A ring of 21 squares around 1/4 of a flux quantum

· A B C D E
F G ○ H I J
K ○ ○ ○ ○ L
M N O P Q R
S T U · · ·

A flux f = 1/4 threads the hole ○, and the lettered unit squares are field-free, with Neumann walls. Bound the lowest eigenvalue λ₁ of the continuum magnetic Laplacian.

Bounds, including those on the difference between two levels, are rounded outwards (lower ones down, upper ones up). Gaps and that difference come from the printed bounds.

For an upper bound, let ψ have constant modulus, and let its phase change only across the strips from the hole to the outside: B, K, L, P and Q of length 1; AG, CH, DI, FG, NT and OU of length 2; HIJ of length 3. They cross at right angles in G, H and I, and add like resistors, to Σ1/length = 25/3, so λ₁ ≤ (π/2)²/(21×25/3) ≤ 0.0141.

From below, split ψ into its means on the squares and a remainder, which costs at least π². That gives 1/λ₁ ≤ 1/a + 1/π², where a is the lowest level of the squares' graph Laplacian, with the phase π/2 on MN and ST. Less 0.0085, that matrix has these Gaussian pivots:

square | neighbours | diagonal | pivot
A | B G | 1.9915 | 1.992
B | A C | 1.9915 | 1.489
C | B D H | 2.9915 | 2.320
D | C E I | 2.9915 | 2.560
E | D J | 1.9915 | 1.601
F | G K | 1.9915 | 1.992
G | A F | 1.9915 | 0.759
H | C I | 1.9915 | 1.430
I | D H J | 2.9915 | 1.448
J | E I L | 2.9915 | 1.108
K | F M | 1.9915 | 1.107
L | J R | 1.9915 | 1.068
M | K N S | 2.9915 | 2.071
N | M O T | 2.9915 | 2.509
O | N P U | 2.9915 | 2.593
P | O Q | 1.9915 | 1.606
Q | P R | 1.9915 | 1.369
R | L Q | 1.9915 | 0.315
S | M T | 1.9915 | 1.374
T | N S U | 2.9915 | 1.359
U | O T | 1.9915 | 5.5×10⁻⁵

All 21 are positive, so a > 0.0085 and λ₁ ≥ 0.00849. On Crouzeix–Raviart triangles of diameter h:

h | edges | Liu's bound | linear Ritz | gap/Ritz | time
1 | 143 | 0.0095 | 0.0118 | 19% | 20 ms
1/2 | 538 | 0.01004 | 0.01095 | 8.3% | 30 ms
1/4 | 2084 | 0.01028 | 0.01065 | 3.5% | 70 ms
1/8 | 8200 | 0.01038 | 0.01053 | 1.4% | 0.3 s

Given Liu's bound on a higher level, Lehmann–Goerisch with quartic elements encloses two.

f | graph bound | given | λ₁ | λ₂ | strips' bound
1/12 | 0.000948 | λ₃ ≥ 0.239 | 0.001166 to 0.001167 | 0.1174 to 0.1175 | π²/6300 ≤ 0.00157
1/6 | 0.00378 | λ₃ ≥ 0.258 | 0.004658 to 0.004660 | 0.1041 to 0.1042 | π²/1575 ≤ 0.00627
1/4 | 0.00849 | λ₃ ≥ 0.282 | 0.01045 to 0.01046 | 0.08773 to 0.08774 | π²/700 ≤ 0.0141
1/3 | 0.0149 | λ₃ ≥ 0.31 | 0.01850 to 0.01851 | 0.07103 to 0.07104 | 4π²/1575 ≤ 0.0251
5/12 | 0.0232 | λ₃ ≥ 0.337 | 0.02873 to 0.02875 | 0.05527 to 0.05529 | π²/252 ≤ 0.0392
1/2 | 0.0318 | λ₃ ≥ 0.351 | 0.040493 to 0.040495 | 0.041638 to 0.041640 | π²/175 ≤ 0.0564

At f = 1/2 they avoid crossing by 0.00114 to 0.00115, and the lower quartic state has these probabilities, in percent and uncertified:

  · 8.3 7.6 6.5 5.5 4.8
8.0 8.3   ○ 6.1 5.0 3.7
6.9   ○   ○   ○   ○ 1.6
5.7 4.5 2.8 1.0 0.1 0.4
5.2 4.5 3.5   ·   ·   ·